Freezing one spin at a time: a lower bound for an 11-site piece of the triangular lattice in the Hubbard model

The sites, with one orbital each, lie on a triangular grid:

 1   2   3   4
   5   6       7
 8   9      10  11

The 16 nearest-neighbour bonds are 1–2–3–4, 5–6, 8–9, 10–11, 1–5, 2–5, 2–6, 3–6, 4–7, 5–8, 5–9, 6–9, 7–10 and 7–11. The Hamiltonian is H = −t Σ hᵢⱼ + Σ εᵢnᵢ + U Σ nᵢ↑nᵢ↓, where hᵢⱼ = Σσ (c†ᵢσ cⱼσ + h.c.) hops along a bond. Here t = 1 and U = 4, so energies are in units of t. The site energy εᵢ is 2 on site 9, and 0 elsewhere.

We bound E₀, the lowest energy of this finite lattice model with 10 electrons, from below using only 11×11 matrices.

Bounds are rounded outwards (lower ones down, upper ones up), unless marked “about”. Gaps and percentages come from the printed numbers.

The one-electron levels are −3.311, −2.206, −1.268, −0.603, −0.191, 0.749, 1, 1.330, 1.657, 2 and 2.844, so 10 free electrons close a shell below a gap of 0.940. Minimizing the one-body part and the interaction separately gives about −15.16. From above, the best determinant found, which breaks spin symmetry with |n↑ − n↓| up to 0.85, gives −6.494 and a Lanczos vector of spin 0 over 213,444 determinants gives E₀ ≤ −8.079, a correlation energy of 1.585.

Every multiplet has a state with five electrons of each spin. Write H = H↑ + H↓, where H↑ has the up spins' one-body terms and half of the interaction. The down electrons don't move in H↑ (a Falicov–Kimball model), so its minimum is found by freezing them on five sites, raising those by 2, and filling the lowest five levels. H↓ has the same minimum. There are 462 patterns, in 336 symmetry classes, and all were bounded in interval arithmetic in 0.01 s. These are the lowest eight and the highest two. A bond is cut if just one of its ends holds a frozen electron.

frozen on | equivalent patterns | bonds cut | moving electrons there | energy ≥
{2, 3, 5, 9, 10} | 2 | 11 | 0.85 | −5.0249
{2, 3, 7, 9, 10} | 2 | 11 | 0.84 | −5.0189
{2, 5, 7, 9, 10} | 2 | 11 | 0.89 | −5.0117
{3, 5, 7, 9, 10} | 2 | 12 | 0.87 | −4.9792
{2, 5, 9, 10, 11} | 1 | 10 | 0.88 | −4.9785
{2, 3, 5, 7, 9} | 1 | 12 | 0.90 | −4.9444
{2, 3, 9, 10, 11} | 1 | 10 | 0.90 | −4.9238
{3, 5, 9, 10, 11} | 1 | 11 | 0.93 | −4.8802
{1, 2, 3, 4, 8} | 1 | 7 | 1.58 | −3.2297
{1, 2, 4, 5, 8} | 1 | 7 | 1.61 | −3.1982

With {2, 3, 5, 9, 10} frozen, the filled levels are −2.242, −1.842, −0.552, −0.299 and −0.090, and the next is 1.248. Before rounding, the filled levels add up to the table's first energy, so E₀ ≥ 2×(−5.0249) = −10.0498. That closes 72% of the distance from −15.16 to the upper bound and leaves 124% of the correlation energy.

Nothing yet makes the frozen and the moving electrons share one density, as the two spins do at Sᶻ = 0 in any multiplet. Adding Σ wᵢ(nᵢ↑ − nᵢ↓) to H↑ and subtracting it from H↓ leaves H unchanged, and keeps the halves mirror images. A moving electron now pays wᵢ and a frozen one −wᵢ. The table gives mean densities per spin and site for the pattern above, each rounded on its own, and tuned values of w, with w₁ = 0.

equivalent sites | frozen | moving | trial state | w
1 | 0 | 0.82 | 0.50 | 0
2 | 1 | 0.20 | 0.45 | −0.15
3 | 1 | 0.19 | 0.47 | −0.12
4 | 0 | 0.74 | 0.52 | 0.04
5 | 1 | 0.23 | 0.42 | −0.12
6 | 0 | 0.70 | 0.47 | −0.14
7 | 0 | 0.46 | 0.49 | −0.13
8 | 0 | 0.84 | 0.47 | −0.01
9 | 1 | 0.09 | 0.26 | −0.48
10, 11 | 1/2 | 0.36 | 0.47 | −0.21

lowest patterns now | bonds cut | filled levels' sum ≥ | Σw over the pattern | energy ≥
{1, 4, 6, 8, 10} | 12 | −4.6870 | −0.32 | −4.3670
{2, 3, 5, 7, 10} | 11 | −5.0943 | −0.73 | −4.3643
{2, 3, 5, 9, 10} | 11 | −5.4431 | −1.08 | −4.3631
{2, 4, 7, 9, 10} | 10 | −5.2919 | −0.93 | −4.3619
{1, 3, 7, 8, 10} | 10 | −4.8302 | −0.47 | −4.3602
{1, 4, 6, 9, 10} | 11 | −5.1498 | −0.79 | −4.3598

So E₀ ≥ 2×(−4.3670) = −8.7340, and the gap shrinks by 67%, to 41% of the correlation energy. For other U and electron numbers N the same steps give:

U | N | a lowest pattern at w = 0 | bonds cut | E₀ ≥ | with tuned w | E₀ ≤ (determinant)
−4 | 10 | {1, 4, 6, 8, 10} | 12 | −28.761 | −27.985 | −26.384
0.5 | 10 | {2, 5, 9, 10, 11} | 10 | −14.310 | −13.994 | −13.936
2 | 10 | {2, 5, 7, 9, 10} | 11 | −12.151 | −11.148 | −10.336
8 | 10 | {2, 3, 7, 9, 10} | 11 | −7.704 | −6.225 | −3.809
16 | 10 | {2, 4, 9, 10, 11} | 11 | −6.010 | −4.299 | −2.333
4 | 4 | {8, 9} | 3 | −10.774 | −9.966 | −9.309
4 | 6 | {1, 8, 9} | 5 | −12.528 | −11.443 | −10.197
4 | 8 | {1, 6, 9, 10} | 9 | −12.066 | −11.139 | −9.458
4 | 12 | {2, 3, 5, 6, 7, 9} | 8 | −5.608 | −3.584 | −1.166
4 | 14 | {2, 3, 4, 5, 6, 7, 9} | 6 | 1.947 | 3.778 | 5.708
4 | 16 | {1, 2, 3, 4, 5, 6, 8, 9} | 1 | 11.297 | 13.231 | 14.167